Delsarte–Yudin bounds for 109 pure states on ℂP³ with the frame potential (1 − r²)^(7/2)

N = 109 pure states of a system with 4 levels act as classical particles. Unit vectors x and y have the distance r = √(1 − |⟨x,y⟩|²). The energy E sums (1 − r²)^(7/2) over all 5886 pairs, and E₀ is its minimum. Particles may coincide.

Bounds are rounded outwards (lower ones down, upper ones up). Gaps and the slack on the trial come from the printed bounds.

With t = |⟨x,y⟩|², a pair has f(t) = t^(7/2). The zonal polynomials of ℂP³ are P₁ = (4t − 1)/3, P₂ = (15t² − 10t + 1)/6, P₃ = (56t³ − 63t² + 18t − 1)/10, P₄ = (210t⁴ − 336t³ + 168t² − 28t + 1)/15, P₅ = (792t⁵ − 1650t⁴ + 1200t³ − 360t² + 40t − 1)/21, … By the addition theorem, each structure factor S_k = 1 + (2/109) Σ_pairs P_k(t) is a sum of squares. For h = Σ c_k P_k,
E = 5940.5 c₀ − 54.5 h(1) + Σ_pairs (f − h) + 54.5 Σ_(k≥1) c_k S_k,
so E₀ ≥ 5940.5 c₀ − 54.5 h(1) if h ≤ f and c₁, c₂, … ≥ 0. Numerically f = 0.0373 + 0.261 P₁ + 0.430 P₂ + 0.242 P₃ + 0.0318 P₄ − 0.00320 P₅ + 0.000787 P₆ − 0.000273 P₇ + … The negative P₅ term rules out h = f.

Linear programs find h, and interval arithmetic proves h ≤ f. The dual optimum (uncertified) gives a particle w partners at each contact point t, and its first negative S_k shows the least degree worth trying next.
degree | t (w) with w ≥ 0.01 | f(t) | lower bound | next S_k ≤ −0.002 (k ≤ 14) | seconds
1 | 0.243 (108) | 0.007 | 41 | S₂ = −8.8 | 0.04
2 | 0 (38.4), 0.377 (69.6) | 0, 0.033 | 124.9 | S₃ = −4.0 | 0.04
3 | 0.104 (67.7), 0.477 (40.3) | 0.0004, 0.075 | 165.97 | S₄ = −0.28 | 0.03
4 | 0.101 (66.6), 0.47 (41.3), 1 (0.09) | 0.0003, 0.071, 1 | 166.447 | – | 0.03

The best of 84 descents has, numerically, 109 inequivalent sites, with t from 3×10⁻⁵ to 0.645. Its S_k start 1.7×10⁻⁵, 0.00017, 0.0025, 0.38, 2.3, 0.67, 0.67. Its verified energy gives 166.447 ≤ E₀ ≤ 167.381. Random positions average 219.52, so the correlation energy (the amount that the upper bound saves) is 52.14. Relative to the correlation energy, the gap is 242% at degree 1, 81% at 2, 2.7% at 3 and 1.8% at 4.

A short certificate is exactly
h = 0.03718 + 0.2608 P₁ + 0.429 P₂ + 0.242 P₃ + 0.031 P₄,
with h ≤ f proved on 12 subintervals. It has h(1) = 0.99998 against f(1) = 1, so E₀ ≥ 166.36. Its slack on the trial is 1.02. From unrounded values, the S_k supply 67.5% of that, including S₃ (3.3%) and S₄ (63.8%). The table shares out the rest, assigning the trial's pairs to the nearest local minimum of f − h.
t | P₁, P₂, P₃, P₄ | f | h | pairs | share of slack
0.099 | −0.201, 0.026, 0.022, −0.029 | 0.00031 | 0.00030 | 3743 | 18.9%
0.468 | 0.291, −0.066, −0.063, 0.022 | 0.07012 | 0.07009 | 2143 | 13.6%
1 | 1, 1, 1, 1 | 1.00000 | 0.99998 | 0 | 0%

The same h gives E₀ ≥ 0.01859N² − 0.49999N for every N.
N | lower | upper
107 | 159.33 | 160.40
108 | 162.83 | 163.89
109 | 166.36 | 167.381
110 | 169.940 | 170.921
111 | 173.548 | 174.519